Ground-state energy in 3 dimensions of matter with the Gaussian core exp(−4r²)

Identical classical particles lie in 3 dimensions at mean density 1, with the pair energy v(r) = exp(−4r²). Bound e₀, the infimum of the energy per particle e over all periodic configurations, with any cell and any number of particles in it.

Bounds are rounded outwards (lower ones down, upper ones up). Gaps come from the printed bounds, and shares of the slack are rounded so that they add up.

Write v = s + w with s ≥ 0 and ŵ ≥ 0. This Gaussian has v̂(0) = (π/4)^(3/2) = 0.6960, less than v(0) = 1, so take s = v and w = 0. Poisson summation gives
e = b + ½ Σ n s(r) + ½ Σ m ŵ(k),
where n is the mean number of partners at distance r, m ≥ 0 is the Bragg intensity at |k| > 0 (1 for each reciprocal vector of a lattice), and transforms use exp(−2πik·x). Both sums are nonnegative, as in Onsager's argument, so e₀ ≥ b = [ŵ(0) − w(0)]/2 = 0.

Crystals, with the nonzero sum taken over all shells and its tail bounded:
crystal | first two r (n) | ½ Σ n s | first two k (m) | e, at most
fcc | 1.122 (12), 1.587 (6) | 0.03898384 | 1.091 (8), 1.26 (6) | 0.0389839
ideal hcp | 1.122 (12), 1.587 (6) | 0.03898453 | 1.029 (1.5), 1.091 (2) | 0.0389846
bcc | 1.091 (8), 1.26 (6) | 0.03944801 | 1.122 (12), 1.587 (6) | 0.0394481
A15 | 1 (1.5), 1.118 (6) | 0.0414051 | 1 (1.5), 1.118 (6) | 0.0414051
simple cubic | 1 (6), 1.414 (12) | 0.05698463 | 1 (6), 1.414 (12) | 0.0569847
diamond | 0.866 (4), 1.414 (12) | 0.1016875 | 0.866 (4), 1.414 (12) | 0.1016875

The sums can't both be small. For any radial Schwartz function g, Σ n g(r) − Σ m ĝ(k) = ĝ(0) − g(0), so g ≤ s and ĝ ≥ −ŵ give Cohn and Kumar's bound e₀ ≥ b + [ĝ(0) − g(0)]/2. One shell, the same in r and k, satisfies this identity for every cubic in x = πr² times e⁻ˣ if 8x² − 42x + 35 = 0 and n = m = eˣ/((4/3)x − 1). The larger root is x = 4.211, so r = 1.1578 and n = 14.61. A cubic can thus gain at most (14.61/2)(0.004693 + 0), which rounds up to 0.0343. With x = πr² and y = πk², the transform takes x, x², x³ times e⁻ˣ to 1.5 − y, 3.75 − 5y + y², 13.125 − 26.25y + 10.5y² − y³ times e⁻ʸ. So
g = (0.176 + 0.0354x + 0.0265x² − 0.00641x³) e⁻ˣ has
ĝ = (0.24434375 + 0.0003625y − 0.040805y² + 0.00641y³) e⁻ʸ.
Interval arithmetic proves both inequalities for this pair, which gains 0.034171875: e₀ ≥ 0.0341.

Optimized polynomials, verified in the same way. Gaps are relative to the upper bound. The shells (uncertified) are the first with a weight over 0.001 in the relaxed optimum, the cheapest n, m ≥ 0 that obey Poisson's formula to that degree. No configuration need have them.
degree | r (n) | k (m) | lower bound | gap | seconds
3 | 1.158 (14.6) | 1.158 (14.6) | 0.03428 | 12% | 0.04
7 | 1.144 (13.5), 1.918 (33.5) | 1.144 (13.5), 1.918 (33.5) | 0.03616 | 7.2% | 0.06
11 | 1.142 (13.4), 1.886 (27.8) | 1.142 (13.4), 1.886 (27.8) | 0.03632 | 6.8% | 0.08
19 | 1.142 (13.4), 1.871 (25) | 1.142 (13.4), 1.871 (25) | 0.03637 | 6.7% | 0.1
31 | 1.142 (13.4), 1.871 (24.9) | 1.142 (13.4), 1.871 (24.9) | 0.0363780 | 6.7% | 0.2
So 0.0363780 ≤ e₀ ≤ 0.0389839.

On the fcc crystal, the slack n (s − g)/2 or m (ŵ + ĝ)/2 of the last g is shared as 6.3% at r = 1.122, 29.7% at r = 1.587, 1.1% at r = 1.944, 22.5% at k = 1.091, 35.7% at k = 1.26, 2.6% at k = 1.782 and 2.1% farther out.

With the g of degree 31, Σ n (s − g) is at most twice the gap of 0.0026059 in any configuration at least as good as the best crystal here. For r ≤ 0.9, s − g ≥ 0.012, so a particle averages at most 0.44 partners there, where an ideal gas has 3.1.